The order of 2 forms of F₂P⁺, by two-sided energy bounds

A. PF₂⁺ lies in the yz plane, with z pointing from P along the bisector of its two equal bonds. It has P–F = 1.54 Å and ∠FPF = 102°. Its state is the lowest ¹A₁ in C₂v, from 6a₁² 4b₂² 7a₁² 2b₁² 1a₂² 5b₂² 8a₁².
B. PF₂⁺ lies in the yz plane, with z pointing from P along the bisector of its two equal bonds. It has P–F = 1.56 Å and ∠FPF = 117°. Its state is the lowest ³B₁ in C₂v, from 6a₁² 4b₂² 2b₁² 7a₁² 1a₂² 5b₂² 8a₁¹ 3b₁¹.

At each geometry Ĥ is the Coulomb Hamiltonian of 14 electrons (18 more are frozen) in 10 orbitals: the highest occupied orbitals of restricted Hartree–Fock in cc-pVTZ, and the virtual combinations that complete the STO-3G space by largest overlap. Its rounded integrals define a finite-basis problem, not the continuum one. Bound the energy differences, in mEh, from k Lanczos steps on each Hartree–Fock (HF) determinant. Bounds are rounded outwards. Widths are taken from the printed bounds; other table entries, intermediate steps and diagnostics use unrounded values.

As exceptions, Ritz differences, bounds on differences and percentages based on them come from bounds that are already rounded. The percentage after “at least” is rounded down.

Count each spectrum from its own HF energy (−539.425 Eh for A), so that the first Lanczos element is a₁ = 0. Later diagonal elements are a_k, and off-diagonal ones b_k. β is the second level rounded down, proved by an untimed Cholesky factorization of the whole matrix with its lowest state lifted. Percentages are the largest uncertified weights of excitations.
form | HF energy | states | second level | β | largest part of b₁² | b₁ | a₂ | b₂
A | 0 | 1294 | 79% 2b₁ → 3b₁ | 362 | 7.7% 4b₂ 2b₁ → 3b₁ 6b₂ | 288.82 | 1758.57 | 924.74
B | 110.07891 | 1748 | 81% 7a₁ → 8a₁ | 215 | 11% 6a₁ 4b₂ → 9a₁ 6b₂ | 236.49 | 1742.68 | 759.16

The lowest Ritz value U is an upper bound, and Temple's U − σ²/(β − U) a lower one. Lehmann's, the best from the same moments, is the lowest level after adding the diagonal element that makes β an eigenvalue. Take k = 2. For A, U = 1758.57/2 − √(1758.57²/4 + 288.82²) ≈ −46.22, with the residual σ = 924.74×46.22/√(288.82² + 46.22²) = 146.13, so Temple gives −46.22 − 146.13²/408.22 ≈ −98.6. Lehmann's extra element is 362 + 924.74²/(1758.57 − 362 + 288.82²/362) = 887.6, which gives −86.3. For B, U = 1742.68/2 − √(1742.68²/4 + 236.49²) ≈ −31.52, with the residual σ = 759.16×31.52/√(236.49² + 31.52²) = 100.30, so Temple gives −31.52 − 100.30²/246.52 ≈ −72.4. Lehmann's extra element is 215 + 759.16²/(1742.68 − 215 + 236.49²/215) = 537.4, which gives −65.7.

To enclose the difference between B and A (uncertified, 130.6), start from that of the HF energies, add a bound on the first one's correlation energy, and subtract the opposite bound on the second's. The correlation energies shown use Lehmann's bound:
k | ms | correlation, A | correlation, B | Ritz difference (no bound) | Temple | Lehmann | width/difference
1 | 4 | [−230.5, 0] | [−260.2, 0] | 110.1 | [−150.2, 340.6] | [−150.2, 340.6] | 3.8
2 | 7 | [−86.3, −46.2] | [−65.7, −31.5] | 124.8 | [83.8, 177.2] | [90.5, 164.9] | 0.57
3 | 10 | [−66.1, −53.3] | [−44.7, −35.1] | 128.28 | [114.3, 149.1] | [118.6, 141.1] | 0.17
4 | 11 | [−61.2, −55.8] | [−40.2, −36.3] | 129.58 | [122.4, 140.7] | [125.6, 135.0] | 0.072
6 | 15 | [−58.7, −57.4] | [−37.93, −37.30] | 130.18 | [129.05, 133.38] | [129.54, 131.48] | 0.015
8 | 19 | [−58.15, −57.95] | [−37.66, −37.49] | 130.54 | [130.06, 131.16] | [130.36, 130.74] | 0.0029

Against the uncertified −58.08 and −37.59, the printed upper bounds at k = 4 are off by 2.28 and 1.29, which cancel to 0.99 in their difference. In the enclosure they add, along with Lehmann's 3.12 and 2.61, to 9.3 before its own rounding. The first row to prove that B lies above A is k = 2. Correlation within this space raises the difference by at least 18%.

form | largest weights (uncertified) | correlation, k = 8 | above A | kJ/mol | CCSD(T), kJ/mol
A | 95% RHF | [−58.15, −57.95] | 0 | 0 | 0
B | 97% ROHF | [−37.66, −37.49] | [130.36, 130.74] | [342.26, 343.26] | 367.4

No other symmetry of the same spin in this space falls below these bounds. The last column, uncertified, correlates the valence electrons in all of cc-pVTZ. It puts B 7.2% above the middle of its interval, an effect of the small space that the bounds do not cover.